Weighted cluster bounds for the Hubbard model on the square lattice with diagonal bonds at n = 1/3

Spin-½ electrons move on an infinite two-dimensional lattice. The bond vectors, in the lattice basis, are of two types:
  α (sides): (1,0), (0,1), with t = 1
  β (diagonals): (1,1), (1,−1), with t = −0.5
Each site has eight bonds.

  H = −Σ_bonds t T_ij + Σ_sites U d_i,

with T_ij = Σ_σ (c†_iσ c_jσ + h.c.), n_i = n_i↑ + n_i↓ and d_i = n_i↑ n_i↓. Here U = 5. There are n = 1/3 electrons per site, and e is the ground-state energy per site. How well do clusters of 2 to 8 sites, and stars, bound e from below?

Bounds are rounded outwards (lower ones down, upper ones up), and levels are rounded down unless marked “about”; a tiny safety margin can shift even round values. Unless stated otherwise, gaps and percentages come from the printed numbers.

Single bonds. Sharing each site's terms equally among its bonds writes H − μ Σ n_i, with μ = −5.7, as a sum of two-site operators h.
  α, 2 per cell: h = −T_12 + 0.625(d_1 + d_2) + 0.7125(n_1 + n_2). Its covalent and even ionic singlets form [[1.425, −2], [−2, 2.05]]. With N = 0 to 4 electrons the lowest levels are 0, −0.2875, 1.7375 − 0.0625√1049 ≥ −0.2868, 1.7625 and 4.1.
  β, 2 per cell: h = 0.5 T_12 + 0.625(d_1 + d_2) + 0.7125(n_1 + n_2). Its covalent and even ionic singlets form [[1.425, 1], [1, 2.05]]. The levels are 0, 0.2125, 1.7375 − 0.0625√281 ≥ 0.6898, 2.2625 and 4.1.
A cell has ⟨Σ n_i⟩ = 1/3, so e ≥ 2 × (−0.2875) + 2 × (0) − 5.7 × 1/3 = −2.4750.

Stars. Give each site its own terms, with μ = −1.5, and half of each of its bonds. Its neighbours then enter through a single orbital 2, with hopping ½√(Σt²).
  Σt² = 4 × 1² + 4 × 0.5², so h = −√1.25 T_12 + 5 d_1 + 1.5 n_1, with lowest levels 0, 0.75 − 0.25√29 ≥ −0.5963, −1.0833, 4.75 − 0.75√21 ≥ 1.3130 and 8 for N = 0 to 4.
So e ≥ −1.0833 − 1.5 × 1/3 = −1.5833.

Upper bounds come from trial states. Uncorrelated sites, filled at random so as to minimize just the on-site terms, have energy 0. A Hartree–Fock state (local spins up to 0.17, a net spin of 0.17 per site) gives e ≤ −0.6347. Separate strips holding 3/4 of the bonds, in matrix-product states of bond dimension 50, give e ≤ −0.5812. A gap is the distance from a lower bound to −0.6347, relative to the energy 0.6347 gained over the uncorrelated sites.

Anderson's clusters. Averaging a ground state over the lattice's symmetries keeps its energy and gives equivalent terms equal means. So if a cluster operator h has the same total coefficient, for each type of term, as one cell of H − μ Σ n_i, then e − (1/3)μ = ⟨h⟩, which is at least the lowest level λ of h over all sectors of particle number and Sᶻ. Each bound has its own best μ, and a cluster's means refer to a mixture of the lowest states of h with the right density. The table gives the lower bound on e when each total is shared equally, and when the shares are optimized. Sites are named by position, so 10 is the site at (1,0).
row | sites | shape | bonds | largest sector | equal weights | optimized | gap | seconds
(a) | 00 01 10 | triangle | 2α 1β | 9 | −1.0001 | −1.0001 | 58% | <0.1
(b) | 00 01 10 11 | complete graph | 4α 2β | 36 | −0.6667 | −0.6667 | 5.0% | <0.1
(c) | 00 01 02 10 11 | five triangles | 5α 3β | 100 | −0.9246 | −0.6667 | 5.0% | 0.2
(d) | 00 01 02 10 11 12 | eight triangles | 7α 4β | 400 | −0.8832 | −0.6667 | 5.0% | 0.3
(e) | 01 02 10 11 12 20 21 | ten triangles | 8α 6β | 1225 | −0.8264 | −0.6667 | 5.0% | 1
(f) | 00 01 02 10 11 12 21 | ten triangles | 8α 6β | 1225 | −0.8243 | −0.6667 | 5.0% | 1
(g) | 00 01 02 10 11 12 20 21 | 13 triangles | 10α 7β | 4900 | −0.7592 | −0.6667 | 5.0% | 9
With equal weights (c), (d), (e), (f) and (g) each lose to some smaller cluster.

Number the sites as listed, from 1. Row (c) has bonds α 12 14 23 25 45, β 15 24 35. In its certificate, at μ = −2, h is the sum over rows of the coefficient times the average of the operators.
operators | equal share | mean at equal shares (uncertified) | optimized coefficient, rounded
T_ij on α bonds, total −2:
  T_12 | 1/5 | 0.62 | −0.5
  T_14 | 1/5 | −0.35 | −0.5
  T_23 | 1/5 | 0.80 | 0
  T_25 | 1/5 | −0.54 | −0.5
  T_45 | 1/5 | 0.55 | −0.5
T_ij on β bonds, total 1:
  T_15 | 1/3 | −0.42 | 0.5
  T_24 | 1/3 | −0.48 | 0.5
  T_35 | 1/3 | −0.66 | 0
d_i, total 5:
  d_1 | 1/5 | 0.0008 | 1
  d_2 | 1/5 | 0.005 | 1
  d_3 | 1/5 | 0.02 | 1
  d_4 | 1/5 | 0.0008 | 1
  d_5 | 1/5 | 0.002 | 1
n_i, total 2:
  n_1 | 1/5 | 0.23 | 0.5
  n_2 | 1/5 | 0.45 | 0.5
  n_3 | 1/5 | 0.41 | 0
  n_4 | 1/5 | 0.23 | 0.5
  n_5 | 1/5 | 0.35 | 0.5
With 0, 1, 2, … electrons the lowest levels are about 0.000, 0.000, 0.000, 0.000, 0.000, 0.59, 1.41, 2.21, 3.21, 6.00, 9.00. The proved minimum gives e ≥ −0.0001 − 2 × 1/3 ≥ −0.6668. Keeping more decimals of the minimum gives −0.6667. Equal weights let ⟨T_23⟩ exceed ⟨T_25⟩ by 1.34, and the optimum brings both to about 0.22.

Reweighting (c) gains 0.2579, or 89% of its gap at equal weights. By the unrounded bounds of separate runs, reweighting only T_ij gives 57% of that gain, only n_i gives 7% and only d_i gives 6%. Reweighting all but T_ij gives 8%, all but n_i gives 57% and all but d_i gives over 99%.

The gap 0.0320 of (c) splits among the terms of H by the difference of their uncertified means:
term | coefficient per site | mean in the bound | in the best trial state | part of the gap
T_ij on α bonds | −2 | 0.2191 | 0.3240 | −0.210
T_ij on β bonds | 1 | −0.2284 | 0.0132 | 0.242
d_i | 5 | 0.0000 | 0.0000 | 0.000

Result: −0.6667 ≤ e ≤ −0.6347, a gap of 5.0%. The lower bound comes from row (c), as worked above.